A one-dimensional cluster A₃B₂ with contact forces

The real line holds three bosons A of mass 1 and two bosons B of mass 1. H = Σpᵢ²/2mᵢ + Σgᵢⱼδ(xᵢ − xⱼ) over ten pairs (ħ = 1), where g(AA) = 0, g(AB) = −1 and g(BB) = −3. Is A₃B₂ stable, and where is the bottom E of its spectrum?

Decimal bounds, including those on the margin of stability, are rounded outwards (lower ones down, upper ones up). Percentages come from the printed bounds.

A pair of reduced mass μ has the cusp exp(−κ|x|), with κ = −μg: κ(AA) = 0 × 1/2 = 0, κ(AB) = 1 × 1/2 = 1/2 and κ(BB) = 3 × 1/2 = 3/2. So AB is bound at −½ × 1/2 × 1 = −1/4 and B₂ is bound at −½ × 3/2 × 3 = −9/4.

Hall–Post: the internal kinetic energy is the sum of the pairs' relative ones with weights (mᵢ + mⱼ)/5, and each weight divides that pair's energy. That gives E ≥ −6 × (1/4)/(2/5) − (9/4)/(2/5) = −75/8 = −9.3750.

Barta: E is at least the least Hψ/ψ of any positive ψ. The product ψ of the ten cusps cancels every δ, and decays in each gap at the rate a = Σκ of the pairs spanning it. With vᵢ = −∂ᵢ ln ψ/mᵢ, the six orderings up to reflection have
ordering | a | v | Hψ/ψ = −Σ½mv² | probability
AAABB | 1, 2, 3, 3 | −1, −1, −1, 0, 3 | −1/2 − 1/2 − 1/2 − 9/2 = −6 | 9/61
AABAB | 1, 2, 3, 3 | −1, −1, −1, 0, 3 | −1/2 − 1/2 − 1/2 − 9/2 = −6 | 9/61
AABBA | 1, 2, 3, 1 | −1, −1, −1, 2, 1 | −1/2 − 1/2 − 1/2 − 2 − 1/2 = −4 | 27/61
ABAAB | 1, 3, 3, 3 | −1, −2, 0, 0, 3 | −1/2 − 2 − 9/2 = −7 | 6/61
ABABA | 1, 3, 3, 1 | −1, −2, 0, 2, 1 | −1/2 − 2 − 2 − 1/2 = −5 | 9/61
BAAAB | 3, 3, 3, 3 | −3, 0, 0, 0, 3 | −9/2 − 9/2 = −9 | 1/61
The least value, in BAAAB, proves E ≥ −9. The probabilities go as 1/Πa, halved for ABABA and BAAAB with no separate mirror image, and averaging gives E ≤ −312/61 ≤ −5.1147.

The v need not be a gradient. Squaring ∂ᵢ + mᵢvᵢ proves E ≥ −max Σ½mv² whenever the separation speeds of two neighbours, before and after their exchange, add up to at least −2g: 0 for AA, 2 for AB and 6 for BB. The optimum rounds to this, with v reversed and negated in mirror images.
ordering | v | Σ½mv²
AAABB | −0.9, −0.9, −0.9, −0.14, 2.86 | 5.3146
AABAB | −1.09, −1.09, −0.88, 0.36, 2.71 | 5.31215
AABBA | −1.26, −1.26, −1.05, 1.95, 1.6 | 5.3201
ABAAB | −1.29, −1.6, 0.19, 0.19, 2.52 | 5.32335
ABABA | −1.46, −1.79, 0, 1.79, 1.46 | 5.3357
BAAAB | −2.31, 0, 0, 0, 2.31 | 5.3361
In AABBA, for instance, AA has 2 × 0 = 0, AB has 0.21 + 1.79 = 2 with ABABA, BB has 2 × 3 = 6 and BA has −0.35 + 2.35 = 2 with AABAB. Hence E ≥ −5.3361.

For an upper bound, let the rate in a gap depend freely on the two groups that it separates: a = 1.3 for A–A₂B₂, 2.8 for B–A₃B, 2.3 for A₂–AB₂, 3.1 for AB–A₂B and 2.9 for B₂–A₃.
ordering | probability | v | Σ½mv² | contacts Σga
AAABB | 0.1801 | −1.3, −1, −0.6, 0.1, 2.8 | 5.450 | −2.9 − 8.4 = −11.3
AABAB | 0.1685 | −1.3, −1, −0.8, 0.3, 2.8 | 5.630 | −2.3 − 3.1 − 2.8 = −8.2
AABBA | 0.3628 | −1.3, −1, −0.8, 1.8, 1.3 | 4.130 | −2.3 − 9.3 − 1.3 = −12.9
ABAAB | 0.1250 | −1.3, −1.8, 0, 0.3, 2.8 | 6.430 | −1.3 − 3.1 − 2.8 = −7.2
ABABA | 0.1346 | −1.3, −1.8, 0, 1.8, 1.3 | 4.930 | −1.3 − 3.1 − 3.1 − 1.3 = −8.8
BAAAB | 0.0290 | −2.8, −0.3, 0, 0.3, 2.8 | 7.930 | −2.8 − 2.8 = −5.6
The unrounded entries give E ≤ −5.2181, and sums of 3, 8 and 24 such functions, with identical particles told apart and then symmetrized, give −5.2364, −5.2561 and −5.2591 (3.9 s).

Against E ≤ −5.2591, relative gaps are 78% for Hall–Post, 71% for Barta and 1.2% for the unrounded v, whose bound is −5.3205 (50 ms). Uncertified, the optimum's multipliers (and the trial state) give probability 0.311 (0.348) to AABBA, 0.208 (0.189) to AAABB and 0.184 (0.174) to AABAB, the trial state's three likeliest orderings, while ⟨δ⟩ is 0.57 (0.61) for AA, 0.92 (0.91) for AB and 1.70 (1.69) for BB.

The same bound on the fragments gives thresholds of at least −4.2483 for A + A₂B₂, at least −3.2198 for A₂ + AB₂, −9/4 for B₂ + A₃, at least −0.8438 for B + A₃B and at least −0.7859 for AB + A₂B. So A₃B₂ is stable, by at least 1.0108, or about 19% of |E|.